A metal ion with 12 nuclei, in a field

An electron spin 1/2 has H = 200 Sᶻ + Σ A S·I (model values, MHz) with 1 × ⁵¹V (I = 7/2, A = 30), 1 × ¹H (I = 1/2, A = 10), 6 × ¹⁴N (I = 1, A = 8) and 4 × ¹⁴N (I = 1, A = −2). Bound the lowest energy E at M = Sᶻ + Σ Iᶻ = −11/2, −1/2 and 15/2.

Bounds are rounded outwards (lower ones down, upper ones up), and the pieces' minima and the coefficients in Hψ/ψ are rounded down. Gains and percentages come from the printed bounds.

A star of bonds has no sign problem, so by Perron–Frobenius each group's total spin K is maximal in the lowest state, K = (7/2, 1/2, 6, 4). Give each a piece A S·K + βSᶻ − μm, with m = Sᶻ + Kᶻ. These sum to H − μM if Σβ = 200 + 3μ, and then E ≥ μM + the sum of their minima. Their lower Breit–Rabi levels are −A/4 − μm − ½√(A²(K+½)² + 2Aβm + β²), or AK/2 ± β/2 − μm in the stretched states m = ±(K+½). With μ = 0, β = (137, 28, 35, 0) gives E ≥ −127.739 − 17.367 − 43.860 − 4.000 = −192.966 at every M.

Barta's bound is E ≥ min Hψ/ψ for any ψ > 0, with the off-diagonal elements made negative. View a group as 2K qubits with n up, and take ψ = Π zⁿ. To the diagonal energy, flip-flops add −Σ|A|z(2K − n)/2 with the electron up, and −Σ|A|n/(2z) with it down.

M = −11/2. The basis state Sᶻ = −1/2, Kᶻ = (7/2, 1/2, −5, −4) gives E ≤ −(200 + 30×7/2 + 10×1/2 − 8×5 + 2×4)/2 = −139. With μ = −5.8 the minima are:
  A = 30, β = 72, at m = 3: −7.5 + 17.4 − ½√(120² + 12960 + 72²) ≥ −80.300
  A = 10, β = 20, at m = 0: −2.5 − ½√(10² + 20²) ≥ −13.681
  A = 8, β = 103, at m = −9/2: −2 − 26.1 − ½√(52² − 7416 + 103²) ≥ −66.496
  A = −2, β = −12.4, at m = −9/2 (stretched): −4 + 6.2 − 26.1 ≥ −23.900
So E ≥ −80.300 − 13.681 − 66.496 − 23.900 + 31.9 = −152.477. With z = (1.8, 1, 0.67, 1), Hψ/ψ is at least:
  electron up, Σn = 8: −209.16 + 42n₁ + 10n₂ + 6.68n₃, least at (0, 0, 0, 8): −209.16
  electron down, Σn = 9: −25 − 23.334n₁ − 10n₂ − 9.971n₃, least at (7, 1, 1, 0): −208.309
So E ≥ −209.16 by Barta. Diagonalizing 175 states certifies [−147.65, −147.64], with ⟨Kᶻ⟩ ≈ (3.12, −0.01, −4.17, −3.99).

M = −1/2. The basis state Sᶻ = −1/2, Kᶻ = (7/2, 1/2, 0, −4) gives E ≤ −(200 + 30×7/2 + 10×1/2 + 2×4)/2 = −159. With μ = −3.6 the minima are:
  A = 30, β = 72, at m = 3: −7.5 + 10.8 − ½√(120² + 12960 + 72²) ≥ −86.900
  A = 10, β = 20, at m = 0: −2.5 − ½√(10² + 20²) ≥ −13.681
  A = 8, β = 107, at m = −1/2: −2 − 1.8 − ½√(52² − 856 + 107²) ≥ −61.457
  A = −2, β = −9.8, at m = −9/2 (stretched): −4 + 4.9 − 16.2 ≥ −15.300
So E ≥ −86.900 − 13.681 − 61.457 − 15.300 + 1.8 = −175.538. With z = (1.95, 1.95, 1.81, 1), Hψ/ψ is at least:
  electron up, Σn = 13: −284.38 + 44.25n₁ + 14.75n₂ + 11.24n₃, least at (0, 0, 5, 8): −228.18
  electron down, Σn = 14: −25 − 22.693n₁ − 7.565n₂ − 6.21n₃, least at (7, 1, 6, 0): −228.676
So E ≥ −228.676 by Barta. Diagonalizing 270 states certifies [−168.068, −168.067], with ⟨Kᶻ⟩ ≈ (3.25, 0.31, 0.40, −3.99).

M = 15/2. The basis state Sᶻ = −1/2, Kᶻ = (7/2, 1/2, 6, −2) gives E ≤ −(200 + 30×7/2 + 10×1/2 + 8×6 + 2×2)/2 = −181. With μ = 0.7 the minima are:
  A = 30, β = 128.1, at m = 3: −7.5 − 2.1 − ½√(120² + 23058 + 128.1²) ≥ −125.647
  A = 10, β = 27, at m = 0: −2.5 − ½√(10² + 27²) ≥ −16.897
  A = 8, β = 32, at m = 11/2: −2 − 3.85 − ½√(52² + 2816 + 32²) ≥ −46.298
  A = −2, β = 15, at m = −5/2: 0.5 + 1.75 − ½√(9² + 150 + 15²) ≥ −8.428
So E ≥ −125.647 − 16.897 − 46.298 − 8.428 + 5.25 = −192.02. With z = (2.8, 10, 13, 58), Hψ/ψ is at least:
  electron up, Σn = 21: −1407 + 57n₁ + 55n₂ + 56n₃ + 57n₄, least at (7, 1, 12, 1): −224
  electron down, Σn = 22: −25 − 20.358n₁ − 5.5n₂ − 4.308n₃ + 0.982n₄, least at (7, 1, 12, 2): −222.738
So E ≥ −224 by Barta. Diagonalizing 113 states certifies [−186.1401, −186.1400], with ⟨Kᶻ⟩ ≈ (3.49, 0.50, 6.00, −1.99).

Each bound's distance from the upper end of E's enclosure, relative to that end's gain below the basis state. The last two bounds optimize a log ψ that is quadratic in the n's:
M | gain | pieces | Barta | quadratic, lower | quadratic, upper
−11/2 | 8.64 | 56% | 712% | −151.19 (41%) | −147.45 (2.2%)
−1/2 | 9.067 | 82% | 668% | −171.28 (35%) | −167.987 (0.88%)
15/2 | 5.14 | 114% | 737% | −187.57 (28%) | −186.1398 (<0.01%)